Landau levels with both Rashba and Dresselhaus coupling

An electron in the continuum plane has H = ½π² + 0.6(σ_xπ_y − σ_yπ_x) + 0.8(σ_xπ_x − σ_yπ_y) − 0.125σ_z, with π = p + 0.25(−y, x) for a field B = 0.5, Pauli matrices σ and ħ = m = e = 1. With n the Landau index, the parity (−1)ⁿσ_z is conserved. Enclose E, the third Landau level of parity +1.

Bounds, including intermediate ones, are rounded outwards (lower ones down, upper ones up). Relative gaps and percentages come from the printed numbers.

The state (n, σ_z) has energy ½(n + ½) − 0.125σ_z. The Rashba term joins (n, ↑) to (n + 1, ↓), with the squared element 2·0.5·0.6²(n + 1) = 0.36(n + 1). The Dresselhaus term joins (n, ↓) to (n + 1, ↑), with 0.64(n + 1). The sector is a chain with energies aᵢ and bonds bᵢ from i to i + 1:
i | n, spin | aᵢ | bᵢ²
0 | 0, ↑ | 0.125 | 0.36
1 | 1, ↓ | 0.875 | 1.28
2 | 2, ↑ | 1.125 | 1.08
3 | 3, ↓ | 1.875 | 2.56
4 | 4, ↑ | 2.125 | 1.8
5 | 5, ↓ | 2.875 | 3.84
6 | 6, ↑ | 3.125 | 2.52
7 | 7, ↓ | 3.875 | 5.12
8 | 8, ↑ | 4.125 | 3.24
9 | 9, ↓ | 4.875 | 6.4
10 | 10, ↑ | 5.125 | 3.96
11 | 11, ↓ | 5.875 | 7.68
12 | 12, ↑ | 6.125 | 4.68
13 | 13, ↓ | 6.875 | 8.96

Cutting the chain gives upper bounds. For lower bounds, Cauchy–Schwarz trades each bond b of the tail for shifts −w and −b²/w of its two sites. If the tail then stays above ε, there are at most as many levels below ε as negative pivots dᵢ = aᵢ − ε − bᵢ²/dᵢ₊₁.

Keep 6 sites, with w alternating between 2.1 and 1.4 from b₅ on. Site 6 becomes 3.125 − 1.4 − 3.84/2.1 ≥ −0.11, and site 7 becomes 3.875 − 2.1 − 2.52/1.4 ≥ −0.03. Every two sites these rise by 0.39 and 0.49. At ε = −0.11:
  d₅ = 2.985 − 2.1 ≈ 0.885
  d₄ = 2.235 − 1.8/0.885 ≈ 0.2011
  d₃ = 1.985 − 2.56/0.2011 ≈ −10.745
  d₂ = 1.235 + 1.08/10.745 ≈ 1.3355
  d₁ = 0.985 − 1.28/1.3355 ≈ 0.0266
  d₀ = 0.235 − 0.36/0.0266 ≈ −13
With two negative pivots, E ≥ −0.11. The plain cut at ε = 0.57 has
  d₅ = 2.305
  d₄ = 1.555 − 1.8/2.305 ≈ 0.77409
  d₃ = 1.305 − 2.56/0.77409 ≈ −2.0021
  d₂ = 0.555 + 1.08/2.0021 ≈ 1.0944
  d₁ = 0.305 − 1.28/1.0944 ≈ −0.865
  d₀ = −0.445 + 0.36/0.865 ≈ −0.029
With three negative pivots, E ≤ 0.57.

Keep 12 sites, with w alternating between 1.6 and 0.95 from b₁₁ on. Site 12 becomes 6.125 − 0.95 − 7.68/1.6 ≥ 0.3750, and site 13 becomes 6.875 − 1.6 − 4.68/0.95 ≥ 0.3486. Every two sites these rise by 0.20 and 0.24. At ε = 0.2285:
  d₁₁ = 5.6465 − 1.6 ≈ 4.0465
  d₁₀ = 4.8965 − 3.96/4.0465 ≈ 3.917876
  d₉ = 4.6465 − 6.4/3.917876 ≈ 3.012962
  d₈ = 3.8965 − 3.24/3.012962 ≈ 2.821146
  d₇ = 3.6465 − 5.12/2.821146 ≈ 1.831635
  d₆ = 2.8965 − 2.52/1.831635 ≈ 1.52068
  d₅ = 2.6465 − 3.84/1.52068 ≈ 0.121314
  d₄ = 1.8965 − 1.8/0.121314 ≈ −12.941
  d₃ = 1.6465 + 2.56/12.941 ≈ 1.84432
  d₂ = 0.8965 − 1.08/1.84432 ≈ 0.31092
  d₁ = 0.6465 − 1.28/0.31092 ≈ −3.4703
  d₀ = −0.1035 + 0.36/3.4703 ≈ 0.00024
With two negative pivots, E ≥ 0.2285. The plain cut at ε = 0.2311 has
  d₁₁ = 5.6439
  d₁₀ = 4.8939 − 3.96/5.6439 ≈ 4.192257519
  d₉ = 4.6439 − 6.4/4.192257519 ≈ 3.117276225
  d₈ = 3.8939 − 3.24/3.117276225 ≈ 2.854531087
  d₇ = 3.6439 − 5.12/2.854531087 ≈ 1.850260399
  d₆ = 2.8939 − 2.52/1.850260399 ≈ 1.531929544
  d₅ = 2.6439 − 3.84/1.531929544 ≈ 0.137257305
  d₄ = 1.8939 − 1.8/0.137257305 ≈ −11.220156
  d₃ = 1.6439 + 2.56/11.220156 ≈ 1.8720608
  d₂ = 0.8939 − 1.08/1.8720608 ≈ 0.3169957
  d₁ = 0.6439 − 1.28/0.3169957 ≈ −3.39401
  d₀ = −0.1061 + 0.36/3.39401 ≈ −0.000031
With three negative pivots, E ≤ 0.2311.

In exact arithmetic, with gaps relative to the cyclotron energy 0.5:
sites | first w | lower | upper | relative gap | seconds
3 | 1.2 | −0.7 | 2.3 | 6.0 | 0.03
4 | 1.8 | −0.5 | 1.6 | 4.2 | 0.03
5 | 1.4 | −0.4 | 0.8 | 2.4 | 0.03
6 | 2.1 | −0.11 | 0.57 | 1.4 | 0.03
8 | 1.9 | 0.21 | 0.34 | 0.26 | 0.03
10 | 1.7 | 0.226 | 0.251 | 0.050 | 0.04
12 | 1.6 | 0.2285 | 0.2311 | 0.0052 | 0.04
15 | 0.88 | 0.228731 | 0.228755 | 4.8e-5 | 0.04
18 | 1.5 | 0.22873144 | 0.22873158 | 2.8e-7 | 0.04
22 | 1.4 | 0.22873145036 | 0.22873145041 | 1.0e-10 | 0.04

The eigenstate's weights on sites 0 to 11 are about 0.3620, 0.0108, 0.1433, 0.0454, 7.0e-4, 0.0851, 0.1412, 0.1060, 0.0681, 0.0242, 0.0100 and 0.0024, with the rest further along (uncertified). The unrounded weights of all sites give ⟨σ_z⟩ ≈ 0.452. Second-order perturbation theory from site 2 gives 1.125 + 1.28/0.25 − 1.08/0.75 ≈ 4.805, which is above the best upper bound by 915% of 0.5.

The first three levels of each parity:
parity | level | lower | upper
+1 | 1 | −0.73207 | −0.73206
+1 | 2 | −0.23214 | −0.23213
+1 | 3 | 0.22873 | 0.22874
−1 | 1 | −0.73815 | −0.73814
−1 | 2 | −0.25226 | −0.25225
−1 | 3 | 0.25953 | 0.25954
The ground level has parity −1, and the first gap lies between 0.00607 and 0.00609, against 0.25 without spin–orbit coupling.